Rydberg blockade on a 21-site patch of the square lattice, at detuning Δ = 0.5

21 atoms sit on a square grid of spacing 1:
  1  2  3
  4  5  6
  7  8  9
 10 11 12
 13 14 15
 16 17 18
 19 20 21
A radius of 2.1 blockades 78 pairs. No such pair may be doubly excited. In units of half the Rabi frequency, H = −Σ σˣᵢ − Δk on the allowed configurations, where k counts excited atoms and Δ = 0.5. Bound the lowest energy E₀.

Bounds, including those on Hψ/ψ, ⟨k⟩ and the cliques' levels, are rounded outwards (lower ones down, upper ones up). Widths come from the printed bounds.

Keeping the blockade only inside the cliques {1,3}, {2,4,5,6,8}, {7,10,13}, {9,11,12,15}, {14,16,17,18,20}, {19,21} enlarges the space, which can only lower the energy. Each clique is then a superatom whose drive grows as √size, with lowest level −(0.5 + √(0.25 + 4×5))/2 = −2.5, −(0.5 + √(0.25 + 4×4))/2 > −2.266, −(0.5 + √(0.25 + 4×3))/2 = −2 and −(0.5 + √(0.25 + 4×2))/2 > −1.687, so E₀ ≥ −2×2.5 − 2.266 − 2 − 2×1.687 = −12.64.

Off-diagonal elements are ≤ 0, so E₀ ≥ min Hψ/ψ for any ψ > 0 (Barta). The N(k) configurations with k excitations leave at most F(k) atoms free to be excited. Take ψ = 0.55ᵏ. Then Hψ/ψ (last column) is lowest for an excited set that leaves the most free:
k | N | such a set | its free atoms | F | −k/0.55 − 0.5k − 0.55F ≥
0 | 1 | {} | {1…21} | 21 | −11.55
1 | 21 | {1} | {6,8…21} | 15 | −10.57
2 | 132 | {1,6} | {10,11,13…21} | 11 | −10.69
3 | 275 | {1,6,10} | {15,17…21} | 6 | −10.26
4 | 162 | {1,6,10,15} | {19,20} | 2 | −10.38
5 | 14 | {1,6,10,15,19} | {} | 0 | −11.6
So this ψ gives E₀ ≥ −11.60. From above, ψ = 0.5ᵏ weights the rows by N×0.25ᵏ ≈ 1, 5.25, 8.25, 4.30, 0.633, 0.0137. The unrounded weights give ⟨k⟩ ≥ 1.915, so E₀ ≤ −(0.5 + 2/0.5)⟨k⟩ ≤ −8.61.

Now let ψ be any function of k. Barta gives E₀ ≥ −10.52 if every ratio r(k) = ψ(k+1)/ψ(k) has F(k)r(k) ≤ 10.52 − 0.5k − k/r(k−1). Rounding each down:
  r(0) = 10.52/21 → 0.5009
  r(1) = (10.52 − 0.5 − 1/0.5009)/15 → 0.5349
  r(2) = (10.52 − 1 − 2/0.5349)/11 → 0.5255
  r(3) = (10.52 − 1.5 − 3/0.5255)/6 → 0.5518
  r(4) = (10.52 − 2 − 4/0.5518)/2 → 0.6354
and finally 10.52 − 2.5 − 5/0.6354 ≈ 0.15 ≥ 0. This is a tridiagonal eigenproblem with squared off-diagonals (k+1)F(k) = 21, 30, 33, 24, 10. Rayleigh's upper bound replaces F(k) by its mean (k+1)N(k+1)/N(k), giving 21, 2²×132/21 ≈ 25.1, 3²×275/132 ≈ 18.8, 4²×162/275 ≈ 9.43, 5²×14/162 ≈ 2.16.

Or each excited atom brings its own factor:
atoms | neighbours | factor | true occupation ≈
1, 3, 19, 21 | 1: {2,3,4,5,7} | 0.61 | 0.16
2, 20 | 2: {1,3,4,5,6,8} | 0.61 | 0.09
4, 6, 16, 18 | 4: {1,2,5,6,7,8,10} | 0.6 | 0.11
7, 9, 13, 15 | 7: {1,4,5,8,9,10,11,13} | 0.5 | 0.09
10, 12 | 10: {4,7,8,11,12,13,14,16} | 0.65 | 0.10
5, 17 | 5: {1,2,3,4,6,7,8,9,11} | 0.26 | 0.03
8, 14 | 8: {2,4,5,6,7,9,10,11,12,14} | 0.27 | 0.04
11 | 11: {5,7,8,9,10,12,13,14,15,17} | 0.53 | 0.07
Of the 605 configurations, none is worse than the first of these three:
  {2,9,10,17} excited, none free: −2 − 1/0.61 − 1/0.5 − 1/0.65 − 1/0.26 ≥ −11.024
  {1,9,10,17} excited, none free: −2 − 1/0.61 − 1/0.5 − 1/0.65 − 1/0.26 ≥ −11.024
  {1,8,15,16} excited, none free: −2 − 1/0.61 − 1/0.27 − 1/0.5 − 1/0.6 ≥ −11.010
So E₀ ≥ −11.024, against −11.60 with one factor.

Barta's and Rayleigh's bounds, each optimized separately, with parameters counted after symmetry and widths relative to the 6.3469 that driving provably gains below −2.5:
  ψ(k), from the two tridiagonal eigenvalues (5 parameters): [−10.5161, −8.6722], 29%
  a factor per excited atom (8 parameters): [−10.9748, −8.7554], 35%
  × a function of k (12 parameters): [−9.9786, −8.7889], 19%
  × a factor per free atom (20 parameters): [−9.0720, −8.8408], 3.6%
  × pair factors at distance 2 in the blockade graph (41 parameters, 0.1 s): [−8.9429, −8.8429], 1.6%
  eigenvector (all 605 configurations): [−8.8470, −8.8469]

Eigenvectors also give E₀ ≥ −8.3613 at Δ = 0.25 and −9.3757 at 0.75. By concavity in Δ, the ground state's ⟨k⟩ lies between 4(8.8469 − 8.3613) = 1.9424 and 4(9.3757 − 8.8469) = 2.1152.